The order of the levels of the attractive Hellmann potential

In the continuum in three dimensions, H = −½∇² + V(r) in atomic units, with V(r) = −(1 + 0.5e^(−5r))/r. A level's label starts with its number of radial nodes plus ℓ + 1. In what order do the lowest levels come, and how short a proof does each step have?

Bounds are rounded outwards (lower ones down, upper ones up), and each staircase's heights away from the curve that it bounds, sometimes with an extra margin. Gaps between levels come from the printed numbers.

At a fixed energy ε, w = √r times the radial function obeys w″ = Qw in the variable ln r, with Q = (ℓ + ½)² + 2r²(V − ε). By Sturm's theorem its zeros count the sector's levels below ε, and raising Q can only remove zeros. So a staircase above Q can prove that one level is below ε, and a staircase below Q that the next is above. The table lists consecutive levels from a validated integration, with the running number of states, not counting spin. It then gives the gap to the next level, between the middles of their intervals and relative to the lower one's binding energy, a separating ε, and the fewest steps found for the two staircases, with at most 60 each and round radii.

level | E between | states | gap | ε | steps
1s | −0.5479 and −0.5478 | 1 | 76% | −0.3 | 6 + 4
2s | −0.13052 and −0.13051 | 2 | 4.2% | – | none found
2p | −0.12510 and −0.12509 | 5 | 54% | −0.09 | 6 + 7
3s | −0.05716 and −0.05715 | 6 | 2.7% | – | none found
3p | −0.0555895 and −0.0555894 | 9 | 0.061% | – | none found
3d | −0.0555558 and −0.0555557 | 14 | 43% | −0.048 | 8 + 8
4s | −0.031921 and −0.031920 | 15 | 2.1% | – | none found
4p | −0.0312650 and −0.0312649 | 18 | 0.048% | – | none found
4d | −0.0312501 and −0.0312500 | 23 | – | – | –

On a step of height ±k², let a be k times its length in ln r. Then y = w′/w becomes k(y + k tanh a)/(k + y tanh a) for +k², and k(y − k tan a)/(k + y tan a) for −k². A finite first step starts w at y = k, and the last step adds a zero if it's entered with y < −k. A wall is an infinitely high step, which starts w at zero or ends the count. Each row gives the radius where a step ends, its height (proved in interval arithmetic), a, the new y and the zeros so far. The proof itself uses unrounded a and y.

For 1s < −0.3, Q = 0.25 − 2r + 0.6r² − r e^(−5r), and a staircase above Q must give at least one zero:
r | height | a | y | zeros
0.195 | 0.26 | – | 0.5099 | 0
0.44 | −0.19 | 0.3547 | 0.2431 | 0
0.76 | −0.56 | 0.4090 | −0.07121 | 0
2.55 | −0.94 | 1.174 | −2.889 | 0
5 | 5.26 | 1.544 | 5.311 | 1
∞ | wall | – | – | 1

For 2s > −0.3, Q = 0.25 − 2r + 0.6r² − r e^(−5r), and a staircase below Q must give at most one zero:
r | height | a | y | zeros
0.084 | 0.03 | – | 0.1732 | 0
0.35 | −0.44 | 0.9466 | −0.5488 | 0
4.1 | −1.42 | 2.932 | −0.2695 | 1
∞ | 2.13 | – | k ≈ 1.459 | 1

For 2p < −0.09, Q = 2.25 − 2r + 0.18r² − r e^(−5r), and a staircase above Q must give at least one zero:
r | height | a | y | zeros
1.25 | 2.26 | – | 1.503 | 0
2.15 | 0.03 | 0.09393 | 0.8382 | 0
3.1 | −1.21 | 0.4025 | 0.2792 | 0
8 | −2.22 | 1.413 | −4.165 | 0
14.5 | 11.1 | 1.981 | 4.706 | 1
∞ | wall | – | – | 1

For 3s > −0.09, Q = 0.25 − 2r + 0.18r² − r e^(−5r), and a staircase below Q must give at most two zeros:
r | height | a | y | zeros
0.07 | 0.06 | – | 0.2449 | 0
0.26 | −0.33 | 0.7538 | −0.2102 | 0
0.62 | −0.95 | 0.8470 | −1.737 | 0
2.45 | −3.57 | 2.596 | −0.3792 | 1
10 | −5.31 | 3.241 | −0.6194 | 2
13.5 | −1.76 | 0.3981 | −1.465 | 2
∞ | 6.05 | – | k ≈ 2.460 | 2

For 3d < −0.048, Q = 6.25 − 2r + 0.096r² − r e^(−5r), and a staircase above Q must give at least one zero:
r | height | a | y | zeros
3.4 | 6.26 | – | 2.502 | 0
5.4 | 0.56 | 0.3462 | 1.302 | 0
7.3 | −1.75 | 0.3988 | 0.5262 | 0
13.5 | −3.23 | 1.105 | −1.927 | 0
16.5 | −0.61 | 0.1567 | −3.360 | 0
20.5 | 5.6 | 0.5137 | −6.818 | 0
31 | 36.51 | 2.499 | 7.567 | 1
∞ | wall | – | – | 1

For 4s > −0.048, Q = 0.25 − 2r + 0.096r² − r e^(−5r), and a staircase below Q must give at most three zeros:
r | height | a | y | zeros
0.053 | 0.1 | – | 0.3162 | 0
0.185 | −0.2 | 0.5590 | 0.02526 | 0
0.4 | −0.6 | 0.5973 | −0.4907 | 0
0.78 | −1.3 | 0.7614 | −2.675 | 0
2.85 | −4.7 | 2.809 | −1.351 | 1
18 | −10.2 | 5.886 | −0.01036 | 3
22.5 | −4.7 | 0.4838 | −1.152 | 3
∞ | 3.8 | – | k ≈ 1.949 | 3